Free energy of a mixed-spin Heisenberg cluster on a 3×3 square grid

Quantum spins a, b, c, d, f, g, h, i of size 1/2 and e of size 2 have H = ΣJ S·S′ = a·b + a·d + b·c + b·e + c·f + d·e + d·g + e·f + e·h + f·i + g·h + h·i. With ħ and Boltzmann's constant 1, bound F = −T ln Z at T = 2.

Bounds are rounded outwards (lower ones down, upper ones up), and the gaps between them come from the printed numbers.

There are 2⁸ × 5 = 1280 states. With X = S(S + 1) = 3/4 and 6, the means mₙ of Hⁿ over them are m₁ = 0, m₂ = ΣJ²XX′/3 = (8×(3/4)² + 4×(3/4)×6)/3 = 15/2 and, with no triangles, m₃ = −ΣJ³XX′/6 = −(8×(3/4)² + 4×(3/4)×6)/6 = −15/4. Exact integer traces give the next ones as 2397/16, −3711/16, 288201/64, −1674477/128.

Adding angular momenta, b·(a + c + e) ≥ −2, d·(a + e + g) ≥ −2, f·(c + e + i) ≥ −2 and h·(e + g + i) ≥ −2, so H ≥ −8. Parallel spins give the ceiling 6.

Z/1280 is the mean over the spectrum of φ(x) = exp(−(1/2)x), whose derivatives alternate in sign. A Gauss, Radau or Lobatto rule replaces the spectrum by a few weighted nodes with the same first K moments. It fixes none, one or both of those two ends as nodes, and the others are the roots of an orthogonal polynomial. By Hermite's remainder it overestimates Z if it has a node at −8, and otherwise underestimates it.
K = 2: Radau gives (15/143) φ(−8) + (128/143) φ(15/16) ≈ 5.727 + 0.560, so F ≥ −17.987.
   Radau gives (24/29) φ(−5/4) + (5/29) φ(6) ≈ 1.5461 + 0.0086, so F ≤ −15.191.
K = 3: Lobatto gives (15/278) φ(−8) + 0.8354 φ(−5/18) + (25/226) φ(6) ≈ 2.9459 + 0.9599 + 0.0055, so F ≥ −17.037.
   Gauss, from the roots of 2x² + x − 15, gives (5/11) φ(−3) + (6/11) φ(5/2) ≈ 2.0371 + 0.1563, so F ≤ −15.880.
K = 4: Radau, from the roots of 1400x² − 1908x − 8055, gives 0.02526 φ(−8) + 0.5800 φ(−1.812) + 0.3947 φ(3.175) ≈ 1.379 + 1.435 + 0.081, so F ≥ −16.436.
   Radau, from the roots of 280x² + 792x − 1285, gives 0.2813267 φ(−3.981286) + 0.65851 φ(1.1527) + 0.06016 φ(6) ≈ 2.05938 + 0.37005 + 0.00300, so F ≤ −16.087.
K = 5: Lobatto, from the roots of 82392x² + 71892x − 422887, gives 0.01571 φ(−8) + 0.41033 φ(−2.7434) + 0.5310 φ(1.871) + 0.04300 φ(6) ≈ 0.858 + 1.618 + 0.208 + 0.002, so F ≥ −16.286.
   Gauss, from the roots of x³ + 1.406x² − 19.27x − 6.794, gives 0.1480 φ(−4.993) + 0.6104 φ(−0.3460) + 0.2416 φ(3.933) ≈ 1.797 + 0.726 + 0.034, so F ≤ −16.186.
K = 6: Radau, from the roots of x³ − 1.33644x² − 15.5346x + 8.98393, gives 0.010316 φ(−8) + 0.26392 φ(−3.628) + 0.56121 φ(0.5626) + 0.16455 φ(4.402) ≈ 0.563 + 1.619 + 0.424 + 0.018, so F ≥ −16.239.
   Radau, from the roots of x³ + 4.540x² − 10.41x − 21.18, gives 0.084596 φ(−5.713) + 0.49705 φ(−1.426) + 0.38752 φ(2.599) + 0.030838 φ(6) ≈ 1.472 + 1.014 + 0.106 + 0.002, so F ≤ −16.215.

Twenty traces took 1 s. Gaps are relative to −T ln 1280 − F, which is 1.92 at the last row's midpoint, and K = 11 is skipped.
K | F ≥ | F ≤ | gap
6 | −16.239 | −16.215 | 1.3%
7 | −16.2288 | −16.2236 | 0.27%
8 | −16.22669 | −16.22569 | 0.052%
9 | −16.22629 | −16.22611 | 0.0094%
10 | −16.226209 | −16.226180 | 0.0015%
12 | −16.22619465 | −16.22619412 | 2.8×10⁻⁵%
For the lower bound at K = 6, the bond-by-bond floor −12 gives −16.280, and the floor −7.88 from a certified diagonalization gives −16.238.

The susceptibility has χT = tr M²e^(−H/T)/Z, with M = ΣSᶻ. The same rules bound that trace, on the spectrum weighted by M², and it is divided by the opposite bound on Z. The mean of M² over all states is ΣX/3 = 4, that of M²H is (2/9)ΣJXX′ = 5, and higher powers of H give 35, 175/2, 5651/8, 15881/8. With K = 12:
T | F ≥ | F ≤ | χT ≥ | χT ≤
8 | −57.714 | −57.713 | 3.416 | 3.417
4 | −29.582 | −29.581 | 2.924 | 2.925
2 | −16.227 | −16.226 | 2.217 | 2.218
1 | −10.668 | −10.667 | 1.628 | 1.631
1/2 | −8.87 | −8.83 | 1.56 | 1.79